A ladder of bounds on the lowest ¹A₁, ³A₁ and ³E levels of BH₃⁶⁺ (regular tetrahedron, R = 2 bohr)

Two electrons move in the continuum around fixed nuclei: B, H(1), H(2) and H(3) form a regular tetrahedron of edge R, where R = 2. In atomic units Ĥ = h₁ + h₂ + 1/r₁₂, with h = −∇²/2 − 5/r_B − 1/r_H(1) − 1/r_H(2) − 1/r_H(3). Energies omit the nuclear repulsion, 3·1/2 + 3·5/2 = 9. The point group is C3v, with B at (0, 0, 0.61), H(1) at (1.15, 0, −1.02), H(2) at (−0.58, 1.00, −1.02) and H(3) at (−0.58, −1.00, −1.02). In each of the sectors ¹A₁ (totally symmetric), ³A₁ and ³E (transforming like x), the levels are E₀ ≤ E₁ ≤ …, with each multiplet counted once. Enclose E₀.

Bounds are rounded outwards (lower ones and ρ down, upper ones up). Percentage gaps come from the printed numbers.

The simplest bound unites the centres. With the hydrogen-like g_A = −∇²/2 − 8/r_A, h = (5/8)g_B + (1/8)g_H(1) + (1/8)g_H(2) + (1/8)g_H(3), so dropping the repulsion and filling each g's shells gives at least −64 for singlets (1s²) and −40 for triplets (1s 2s). The states of h below −2.62 are counted by the eigenvalues above 1 of its Birman–Schwinger kernel. Expanding that in 1540 Sturmians, with a bound on the rest, shows that eigenvalue number 12 is at most 0.962, so there are only 11: 5×a₁ + 3×e. Gaussian orbitals |i⟩ approximate those, and 2×e + 3×a₁ more, marked °, allow for correlation. Bounds on their residuals prove h ≥ Σ eᵢ|i⟩⟨i| − 2.62(1 − P), where P projects on all 18. These are the main ones used below, with their radius about the centre of charge, their mean inverse distance from each kind of centre (which shows where they sit) and their e:

orbital | √⟨r²⟩ | ⟨1/r_B⟩ | ⟨1/r_H(1)⟩ | e
1a₁ | 0.700 | 5.00 | 0.50 | −14.002
2a₁ | 1.04 | 1.12 | 0.71 | −5.124
1e | 1.19 | 1.23 | 0.53 | −4.634
3a₁ | 1.53 | 1.29 | 0.41 | −4.320
4a₁ | 1.6 | 0.80 | 0.76 | −3.509
2e | 1.7 | 0.66 | 0.77 | −3.339
3e | 1.9 | 0.61 | 0.51 | −2.746
5a₁ | 2.1 | 0.62 | 0.50 | −2.726
4e° | 1.3 | 1.35 | 0.51 | −2.250

¹A₁ has 8·9/2 (a₁⊗a₁) + 5·6/2 (e⊗e) = 51 configurations. ³A₁ has 8·7/2 (a₁⊗a₁) + 5·4/2 (e⊗e) = 38 configurations. ³E has 8·5 (a₁⊗e) + 5·4/2 (e⊗e) = 50 configurations. Without repulsion a configuration has its bare energy, the sum of its e. A state with an electron outside P is only known to lie above −14.002 − 2.62 = −16.622, a ceiling on every bound from these orbitals. Bazley's projection restores part of the repulsion: by Cauchy–Schwarz, 1/r₁₂ is at least the operator that is (Q r₁₂ Q)⁻¹ on a set Q of configurations and 0 elsewhere, so that replacement lowers every level.

Alone in Q, a configuration is lifted by 1/⟨r₁₂⟩, which is less than its true ⟨1/r₁₂⟩, while the others stay at their bare energies. The lowest few are:

sector | configuration | bare | ⟨r₁₂⟩ | bare + 1/⟨r₁₂⟩ | ⟨1/r₁₂⟩
¹A₁ | (1a₁)² | −14.002 − 14.002 = −28.004 | 0.4376 | −25.72 | 3.12
¹A₁ | 1a₁ 2a₁ | −14.002 − 5.124 = −19.126 | 1.229 | −18.31 | 1.11
¹A₁ | 1a₁ 3a₁ | −14.002 − 4.320 = −18.322 | 1.098 | −17.41 | 1.27
¹A₁ | 1a₁ 4a₁ | −14.002 − 3.509 = −17.511 | 1.883 | −16.98 | 0.791
³A₁ | 1a₁ 2a₁ | −14.002 − 5.124 = −19.126 | 1.261 | −18.33 | 0.957
³A₁ | 1a₁ 3a₁ | −14.002 − 4.320 = −18.322 | 1.134 | −17.44 | 1.06
³A₁ | 1a₁ 4a₁ | −14.002 − 3.509 = −17.511 | 1.899 | −16.98 | 0.695
³A₁ | 1a₁ 5a₁ | −14.002 − 2.726 = −16.728 | 2.033 | −16.24 | 0.588
³E | 1a₁ 1e | −14.002 − 4.634 = −18.636 | 1.099 | −17.73 | 1.11
³E | 1a₁ 2e | −14.002 − 3.339 = −17.341 | 1.923 | −16.82 | 0.630
³E | 1a₁ 3e | −14.002 − 2.746 = −16.748 | 1.900 | −16.22 | 0.607
³E | 1a₁ 4e° | −14.002 − 2.250 = −16.252 | 1.130 | −15.37 | 1.19

With Q made of all configurations of the lowest orbitals (19 s in all), each sector's first two levels are bounded as follows:

orbitals | size of Q in ¹A₁ | E₀ ≥ | E₁ ≥ | size of Q in ³A₁ | E₀ ≥ | E₁ ≥ | size of Q in ³E | E₀ ≥ | E₁ ≥
1 | 1 | −25.720 | −19.126 | 0 | −19.126 | −18.322 | 0 | −18.636 | −17.341
2 | 3 | −25.694 | −18.322 | 1 | −18.334 | −18.322 | 0 | −18.636 | −17.341
4 | 4 | −25.690 | −18.322 | 1 | −18.334 | −18.322 | 2 | −17.725 | −17.341
5 | 7 | −25.654 | −18.294 | 3 | −18.331 | −17.511 | 3 | −17.721 | −17.341
8 | 13 | −25.638 | −18.250 | 7 | −18.295 | −17.430 | 9 | −17.705 | −16.780
11 | 21 | −25.632 | −18.242 | 13 | −18.289 | −17.426 | 18 | −17.704 | −16.780
14 | 31 | −25.591 | −18.233 | 21 | −18.282 | −17.380 | 30 | −17.667 | −16.779
18 | 51 | −25.338 | −18.179 | 38 | −18.250 | −17.344 | 50 | −17.638 | −16.726

For a normalized ψ of K symmetrized correlated Gaussians, λ = ⟨Ĥ⟩ is an upper bound and r = (Ĥ − λ)ψ is the residual. If λ < ρ ≤ E₁, then (Ĥ − E₀)(Ĥ − ρ) ≥ 0, which gives Temple's E₀ ≥ λ − ‖r‖²/(ρ − λ). Even with half its kinetic energy, h is certified to stay above −30. So with T the electrons' kinetic energy and any s > 0, Ĥ + c ≥ (T + s)/2 for c = 60 + s/2. Dividing the product by Ĥ + c discounts the residual's short wavelengths, and gives the weighted bound E₀ ≥ λ − μ(ρ + c)/(ρ − λ) for a certified μ ≥ 2⟨r|(T + s)⁻¹|r⟩. Both norms are rounded up far enough to cover the rounding of λ.

¹A₁ has ρ = −18.179, s = 20 and c = 70:

K | λ | ‖r‖² | μ | Temple's bound | weighted bound | seconds
2 | −24.508 | 299 | 1.10 | −71.8 | −33.515 | 0.2
4 | −24.901 | 207 | 0.292 | −55.7 | −27.153 | 0.3
8 | −25.021 | 97.8 | 0.0329 | −39.4 | −25.271 | 0.7
16 | −25.0338 | 35.4 | 0.00243 | −30.20 | −25.0522 | 1.8
32 | −25.03470 | 10.8 | 0.000166 | −26.62 | −25.03596 | 6.5
64 | −25.0347633 | 3.95 | 6.58×10⁻⁶ | −25.611 | −25.0348131 | 20
128 | −25.03476531 | 2.54 | 1.16×10⁻⁶ | −25.406 | −25.03477408 | 67

In the last row ρ − λ = 6.85576531, so the weighted bound subtracts 1.16×10⁻⁶·51.821/6.85576531 ≤ 0.00000877.

³A₁ has ρ = −17.344, s = 20 and c = 70:

K | λ | ‖r‖² | μ | Temple's bound | weighted bound | seconds
2 | −17.797 | 185 | 0.771 | −426.2 | −107.417 | 0.1
4 | −18.125 | 86.7 | 0.0801 | −129.2 | −23.526 | 0.3
8 | −18.196 | 58.2 | 0.0530 | −86.6 | −21.472 | 0.7
16 | −18.231 | 41.7 | 0.0151 | −65.3 | −19.128 | 1.8
32 | −18.239 | 17.0 | 0.00193 | −37.3 | −18.353 | 5.2
64 | −18.23989 | 5.33 | 0.000153 | −24.19 | −18.24889 | 17
128 | −18.23995 | 3.09 | 1.80×10⁻⁵ | −21.69 | −18.24101 | 65

In the last row ρ − λ = 0.89595, so the weighted bound subtracts 1.80×10⁻⁵·52.656/0.89595 ≤ 0.00106.

³E has ρ = −16.726, s = 20 and c = 70:

K | λ | ‖r‖² | μ | Temple's bound | weighted bound | seconds
2 | −17.053 | 177 | 0.801 | −558.4 | −147.550 | 0.1
4 | −17.450 | 128 | 0.240 | −194.3 | −35.110 | 0.3
8 | −17.572 | 75.2 | 0.0505 | −106.5 | −20.753 | 0.8
16 | −17.606 | 33.4 | 0.0110 | −55.6 | −18.272 | 2.0
32 | −17.611 | 17.3 | 0.00174 | −37.2 | −17.716 | 5.9
64 | −17.6124 | 8.46 | 0.000210 | −27.16 | −17.6251 | 18
128 | −17.61249 | 3.13 | 3.66×10⁻⁵ | −21.15 | −17.61469 | 63

In the last row ρ − λ = 0.88649, so the weighted bound subtracts 3.66×10⁻⁵·53.274/0.88649 ≤ 0.00220.

Here are the lower bounds together. In brackets is each one's gap to the best upper bound, relative to the ionization energy (the ion's ground energy, from a separate trial function, less this level's upper bound: −14.001 + 25.034 = 11.033 for ¹A₁, −14.001 + 18.239 = 4.238 for ³A₁, −14.001 + 17.612 = 3.611 for ³E).

method | ¹A₁ | ³A₁ | ³E
united centres | −64 (353%) | −40 (513%) | −40 (620%)
bare | −28.004 (27%) | −19.126 (21%) | −18.636 (28%)
Bazley, one configuration | −25.720 (6.2%) | −18.334 (2.2%) | −17.726 (3.1%)
Bazley, 18 orbitals | −25.338 (2.7%) | −18.250 (0.24%) | −17.638 (0.71%)
Temple | −25.406 (3.4%) | −21.69 (81%) | −21.15 (98%)
weighted | −25.03477408 (0.000079%) | −18.24101 (0.025%) | −17.61469 (0.061%)
E₀ ∈ | [−25.03477408, −25.03476531] | [−18.24101, −18.23995] | [−17.61469, −17.61249]

³A₁ − ¹A₁ is in [6.79375531, 6.79482408], and the first row whose bound on ³A₁ proves that order is "bare". ³E − ¹A₁ is in [7.42007531, 7.42228408], and the first row whose bound on ³E proves that order is "bare". Adding 9 for the centres puts ¹A₁ above −16.035, at least 5.937 above separated ground-state B³⁺ + H⁺ + H⁺ + H⁺ (at most −(5 − 5/16)² ≤ −21.972, by a screened 1s² trial function). Adding 9 for the centres puts ³A₁ above −9.242, at least 3.758 above separated ground-state B⁴⁺ + H + H⁺ + H⁺ (−25/2 − 1/2 = −13). The lowest triplet is ³A₁, as the same methods give ³E ≥ −17.61469 and at least −16.622 in every other sector. The last trial functions have these means, which are not bounds (Σ runs over the electrons, and equivalent centres are averaged):

state | kinetic energy | r₁₂ | 1/r₁₂ | Σ1/r_B | Σ1/r_H(1)
¹A₁ | 22.019 | 0.483 | 2.813 | 9.372 | 1.003
³A₁ | 14.301 | 1.46 | 0.816 | 5.921 | 1.251
³E | 14.538 | 1.32 | 0.928 | 5.973 | 1.072